Closed walks for free fermions on the infinite Shastry–Sutherland lattice

Each site has one fermion mode, and the number of particles is free. Letters name the sites of a cell, subscripts give the cell's coordinates, and H is the sum of h over all translations. Enclose the ground-state energy per cell, e₀, for
  (a) h = (−a₀₀†b₀₀ − c₀₀†d₀₀ − a₀₀†c₀₀ − b₀₀†d₀₀ − b₀₀†a₁₀ − d₀₀†c₁₀ − c₀₀†a₀₁ − d₀₀†b₀₁ − a₀₀†d₀₀ − c₁₀†b₀₁ + h.c.) + 2a₀₀†a₀₀ + 2b₀₀†b₀₀ + 2c₀₀†c₀₀ + 2d₀₀†d₀₀
  (b) h = (−a₀₀†b₀₀ − c₀₀†d₀₀ − a₀₀†c₀₀ − b₀₀†d₀₀ − b₀₀†a₁₀ − d₀₀†c₁₀ − c₀₀†a₀₁ − d₀₀†b₀₁ − a₀₀†d₀₀ − c₁₀†b₀₁ + h.c.) + a₀₀†a₀₀ + b₀₀†b₀₀ + c₀₀†c₀₀ + d₀₀†d₀₀

Bounds, including intermediate ones, are rounded outwards (lower ones down, upper ones up). Percentages come from the rounded numbers as printed.

(a) Let T be the one-particle matrix, with traces per cell. Filling its negative levels gives e₀ = (tr T − S)/2, with S = tr |T|. S is bounded through the traces of powers of T, which are sums over closed walks. Here tr T = 8. Applied to each site's unit vector, T, T² and T³ give the nonzero amplitudes (with × marking repeats)
  site a (and b, c, d, in another order): {−1 ×5, 2}, {−3 ×4, −2, 1 ×8, 2 ×3, 9}, {−17 ×4, −9, −3 ×4, −2 ×4, −1 ×8, 2 ×4, 3 ×4, 8 ×2, 10, 32}
Their squared norms add up to tr T² = 4·9 = 36, tr T⁴ = 4·141 = 564 and tr T⁶ = 4·2601 = 10404. By Hölder's inequality, √((tr T²)³/tr T⁴) ≤ S ≤ √(n tr T²) for n sites. That is √(36³/564) ≤ S ≤ √(4·36), or 9.0952 ≤ S ≤ 12.

By the rows' sums of absolute values, every level has a size x between 0 and 7. Sum over the levels a polynomial that is nonnegative there, and whose only odd power is x:
  (x − 3)²(7 − x)(x + 13) = −x⁴ + 118x² − 600x + 819, so S ≤ (−564 + 118·36 + 819·4)/600 = 58/5 = 11.6
  (x² − 6x + 7)²(x² + 12x + 43) = x⁶ − 51x⁴ + 1191x² − 3024x + 2107, so S ≤ (10404 − 51·564 + 1191·36 + 2107·4)/3024 = 2059/189 ≤ 10.8942
Finally, e₀ = (8 − S)/2.

Hence −1.4471 ≤ e₀ ≤ −0.5476, a gap of 20% of the upper bound's depth below the spectrum's mean (at 4). A grid of wavevectors gives −1.218 (uncertified).

(b) Here tr T = 4. Applied to each site's unit vector, T, T² and T³ give the nonzero amplitudes
  site a (and b, c, d): {−1 ×5, 1}, {−1 ×4, 1 ×8, 2 ×3, 6}, {−11 ×4, −6, −3 ×4, −2 ×4, −1 ×12, 2 ×2, 4, 10}
So tr T² = 4·6 = 24, tr T⁴ = 4·60 = 240 and tr T⁶ = 4·708 = 2832. By Hölder's inequality, √(24³/240) ≤ S ≤ √(4·24), or 7.5894 ≤ S ≤ 9.7980.

Now x ≤ 6:
  (2x − 5)²(6 − x)(x + 11) = −4x⁴ + 339x² − 1445x + 1650, so S ≤ (−4·240 + 339·24 + 1650·4)/1445 ≤ 9.5336
  (x² − 5x + 5)²(x² + 10x + 30) = x⁶ − 35x⁴ + 575x² − 1250x + 750, so S ≤ (2832 − 35·240 + 575·24 + 750·4)/1250 = 8.9856
  x(x − 3)²(6 − x)(2x² + 24x + 81) = −2x⁶ + 117x⁴ − 2349x² + 4374x, so S ≥ (2·2832 − 117·240 + 2349·24)/4374 = 5660/729 ≥ 7.7640
Finally, e₀ = (4 − S)/2.

Hence −2.4928 ≤ e₀ ≤ −1.8820, a gap of 16% of the upper bound's depth below the spectrum's mean (at 2). A grid of wavevectors gives −2.304.